The ground-state spin of Fe₅Co as a sulfide-bridged prismane

Sites 1, 3, 5 are Fe³⁺ (s = 5/2); site 2 is Co²⁺ (s = 3/2); sites 4, 6 are Fe²⁺ (s = 2). H = Σ J Sᵢ·Sⱼ over 12 bonds (model values, cm⁻¹):
J = 250 on 4–5, 5–6
J = 200 on 1–2, 1–3, 1–5, 1–6, 2–3, 3–4, 3–5
J = 150 on 2–4, 2–6, 4–6
Without diagonalizing, which total spin from 0 to 13 has the least energy E(S)? M is the total Sᶻ.

Bounds, including those in the coupled state's steps, are rounded outwards (lower ones down, upper ones up) unless marked “about”. Differences and the percentage come from the printed bounds.

Lieb–Mattis fails on the loop 1–2–3–1, with its 3 antiferromagnetic bonds. A best collinear state turns 2, 3, 5 down and frustrates 1–6, 2–3, 3–5, 4–6, for an energy −11250 + 2×3600 = −4050 and |M| = 0.

S(A) sums the spins on the sites A, and a ⊗ b → c gives the sizes of two spins and of their sum. In a coupled state Sᵢ acts as gᵢS(A) (projection theorem), with g = 1 at first. Joining A to B adds the energy K times the product S(A)·S(B), where K = Σ J gᵢgⱼ over the bonds between them:
  Align S(1,4) to 9/2: g = 4/9 for s = 2 and 5/9 for s = 5/2.
  Align S(2,5) to 4: g = 3/8 for s = 3/2 and 5/8 for s = 5/2.
  Align S(3,6) to 9/2: g = 4/9 for s = 2 and 5/9 for s = 5/2.
  S(1,4) with S(2,5), 9/2 ⊗ 4 → 9/2: product (24.75 − 24.75 − 20)/2 = −10, K = 200×(3/8)×(5/9) + 200×(5/9)×(5/8) + 150×(3/8)×(4/9) + 250×(4/9)×(5/8) = 1850/9, energy −18500/9; g scales by (24.75 − 10)/24.75 = 59/99 and 40/99.
  S(1,2,4,5) with S(3,6), 9/2 ⊗ 9/2 → 0: product (0 − 24.75 − 24.75)/2 = −24.75, K > 196.3586, energy < −4859.87.
So min E ≤ −18500/9 − 4859.87 < −6915.4, with S = 0. A matrix-product state certifies E(0) ≤ −6954.9. Any sector with a lower bound above that is out.

Split H − 900M into solvable pieces, whose minima add up to a lower bound. M′ is a piece's own M:
  30 S₂·S(4,6) − 5M′ is least at 3/2 ⊗ 4 → 5/2: 30×(−7.5) − 5×(5/2) = −237.5
  100 S(1,2,3)² − 500M′ is least at spin 3/2: 100×3.75 − 500×(3/2) = −375
  100 S(1,5,6)² − 400M′ is least at spin 1: 100×2 − 400×1 = −200; likewise S(3,4,5)²
  55 S(2,4,6)² − 385M′ is least at spin 5/2: 55×8.75 − 385×(5/2) = −481.25
  20 S(4,5,6)² − 90M′ is least at spin 3/2: 20×3.75 − 90×(3/2) = −60
  10 S(2,5)·S(4,6) − 10M′ is least at 4 ⊗ 4 → 0: 10×(−20) − 10×0 = −200
Bonds in several pieces get their full J: 110 + 30 + 10 = 150 on 2–4; 200 + 40 + 10 = 250 on 4–5; 110 + 40 = 150 on 4–6 (and bonds equivalent by symmetry). The pieces' fields total 500 + 400 = 900 on 1, 3; 500 + 385 + 10 + 5 = 900 on 2; 400 + 385 + 90 + 10 + 5 = 890 on 4, 6; 2×400 + 90 + 10 = 900 on 5. The field missing on single spins costs at most 2×10×2 = 40. Subtract the squares' s(s+1) terms, 8106.25. The sum is −237.5 − 375 − 2×200 − 481.25 − 60 − 200 − 40 − 8106.25 = −9900, so at M = S, E(S) ≥ −9900 + 900S. That reaches −6954.9 at S ≈ 3.27, and excludes S ≥ 4.

A moment bound minimizes ⟨H⟩ requiring only ⟨O†O⟩ ≥ 0 for spin polynomials O of a given degree (at degree 3, scalars and vectors on connected sites), and that S² acts as S(S+1) in the moments used. Optimality adds two facts about a sector's lowest state: ⟨[H, Sᵢ·Sⱼ×Sₖ]⟩ = 0, and ⟨[O, [H, O]]⟩ ≥ 0 for O = Σ c Sᵢ·Sⱼ. Certified bounds on E(S) (costs are for S = 0), with a dash where one wasn't run:
S | multiplets | degree 1 (9 moments, <0.1 s) ≥ | degree 2 (75, <0.1 s) ≥ | + optimality (75, 0.1 s) ≥ | + degree 3 (415, 9 s) ≥ | trial ≤
0 | 70 | −8208.5 | −6962.2 | −6960.1 | −6955.0 | −6954.9
1 | 198 | −8127.1 | −6837.0 | −6834.4 | −6830.2 | −6830.1
2 | 293 | −7823.7 | −6518.0 | – | – | –
3 | 343 | −7325.3 | −6004.1 | – | – | –
The spins not listed are already excluded.

Degree 1 removes none; degree 2 removes S = 1, 2 and 3. E(0) is enclosed to 0.1 cm⁻¹ (0.0014% of 6954.9). So the ground state has S = 0, as the collinear state suggests. The lowest level of another spin lies between −6830.2 + 6954.9 = 124.7 and −6830.1 + 6955 = 124.9 cm⁻¹ higher. In H − hM, no higher spin crosses before h = 124.7 cm⁻¹, about 134 T at g = 2 (0.9337 cm⁻¹ per tesla).

Uncertified, symmetrized ⟨Sᵢ·Sⱼ⟩ at S = 0 in the last relaxation (trial state in brackets), for one bond of each symmetry class: −1.81 (−1.81) on 1–2, −5.43 (−5.43) on 1–3, −2.84 (−2.84) on 1–5, −3.57 (−3.57) on 1–6, −1.93 (−1.93) on 2–4, −3.40 (−3.40) on 4–5, −2.01 (−2.01) on 4–6.